The lowest band of a two-dimensional electron in a reversing magnetic field

H = −∂²/∂x² + (−i∂/∂y − A(x))² acts in the continuum plane. The field B = A′ is −1 for x < 0, 0 for 0 < x < 1, 0.5 for 1 < x < 1.5 and 1 for x > 1.5, and A(0) = 0. Enclose E, the bottom of the spectrum.

Bounds are rounded outwards (lower ones down, upper ones up), and the least values of G and the parabolas' minima are rounded down. Gaps come from the printed numbers.

Here A = −x, 0, ½x − 0.5 and x − 1.25 in turn. For ψ = e^(iky)f(x), the potential for f is (A − k)², with lowest level E(k). The commutator of the two velocities gives H ≥ B ≥ −1. Dropping the field altogether gives 0.

From above, take f = 35 + 4x − 4x² on −2.5 < x < 3.5, and 0 elsewhere.
x | ∫f² | ∫f′² | ∫Af² | ∫A²f²
−2.5 to 0 | 2875/2 | 1720/3 | 25625/24 | 199375/168
0 to 1 | 6361/5 | 16/3 | 0 | 0
1 to 1.5 | 5671/10 | 56/3 | 5503/80 | 12633/1120
1.5 to 3.5 | 4352/5 | 1664/3 | 10688/15 | 25584/35
The best k is ⟨A⟩ ≈ 0.4459, with energy 0.2778 + 0.4651 − 0.1988, so E ≤ 0.545.

At k = 0.3, for any continuous F, expanding ∫(f′ + Ff)² ≥ 0 bounds E(k) by the least of G = F′ − F² + (A − 0.3)².
x | F | G | least
below −1 | −0.14 + 0.8x | 0.8704 + 0.824x + 0.36x² | 0.398
−1 to −0.75 | −0.14 + 0.8x | 0.8704 + 0.824x + 0.36x² | 0.406
−0.75 to −0.5 | −0.17 + 0.76x | 0.8211 + 0.8584x + 0.4224x² | 0.414
−0.5 to −0.25 | −0.21 + 0.68x | 0.7259 + 0.8856x + 0.5376x² | 0.417
−0.25 to 0 | −0.24 + 0.56x | 0.5924 + 0.8688x + 0.6864x² | 0.418
0 to 0.25 | −0.24 + 0.36x | 0.3924 + 0.1728x − 0.1296x² | 0.392
0.25 to 0.5 | −0.24 + 0.36x | 0.3924 + 0.1728x − 0.1296x² | 0.427
0.5 to 0.75 | −0.22 + 0.32x | 0.3616 + 0.1408x − 0.1024x² | 0.406
0.75 to 1 | −0.22 + 0.32x | 0.3616 + 0.1408x − 0.1024x² | 0.400
1 to 1.25 | −0.3 + 0.4x | 0.95 − 0.56x + 0.09x² | 0.390
1.25 to 1.5 | −0.45 + 0.52x | 0.9575 − 0.332x − 0.0204x² | 0.413
1.5 to 1.75 | −0.57 + 0.6x | 2.6776 − 2.416x + 0.64x² | 0.409
1.75 to 2 | −0.57 + 0.6x | 2.6776 − 2.416x + 0.64x² | 0.397
2 to 2.25 | −0.57 + 0.6x | 2.6776 − 2.416x + 0.64x² | 0.405
2.25 to 2.5 | −0.39 + 0.52x | 2.7704 − 2.6944x + 0.7296x² | 0.401
above 2.5 | −1.59 + x | 0.8744 + 0.08x | 1.074
So E(0.3) ≥ 0.390, against an uncertified estimate of 0.458.

Outside −2.5 ≤ k ≤ 2.75, |A − k| ≥ 2.5 for 0 ≤ x ≤ 1.5. Any zero of A − k then has 2.5 magnetic lengths of uniform field on each side. Cut out with Neumann ends, that oscillator starts above 0.98|B|, and the potential is higher everywhere else, so E(k) ≥ 0.98. In between, E(k) − k² is a minimum of functions linear in k, so it's concave and lies above its chords. Fine step potentials bound E(k) at each node:
k | E(k) ≥ | parabola below E back to the last node (rounded) | its minimum
−2.5 | 7.510 | – | –
0.2 | 0.467 | k² − 0.3085k + 0.4887 | 0.464 at 0.15
0.33 | 0.457 | k² − 0.6069k + 0.5484 | 0.456 at 0.30
0.5 | 0.478 | k² − 0.7065k + 0.5812 | 0.456 at 0.35
1 | 0.703 | k² − 1.0500k + 0.7530 | 0.477 at 0.53
1.8 | 0.977 | k² − 2.4575k + 2.1605 | 0.650 at 1.23
2.75 | 0.999 | k² − 4.5268k + 5.8853 | 0.762 at 2.26
The weakest stretch, 0.2 to 0.33, gives E ≥ 0.456.

Finite elements at k = 0.322 give E ≤ 0.457235. Adding nodes where the bound is weakest, with each E(k) bounded to five places:
nodes | weakest k | lower | gap/max abs(B) | seconds
2 | 0.75 | −3.1 | 3.6 | 0.9
4 | 0.22 | 0.09 | 0.37 | 2
7 | 0.31 | 0.45668 | 5.6e-4 | 2
10 | 0.32 | 0.457193 | 4.2e-5 | 3
With 10 nodes, the parabolas stay above the unrounded upper bound outside [0.3, 0.33], so any minimizing k lies there.

At k = 0.322, ⟨x⟩ ≈ 0.63, ⟨(A − k)²⟩ ≈ 0.184 and E″ ≈ 1.4, and the regions hold 0.2697, 0.3684, 0.1657 and 0.1962 of the state (uncertified). The band dips at least 0.542 below the bulk Landau level 1.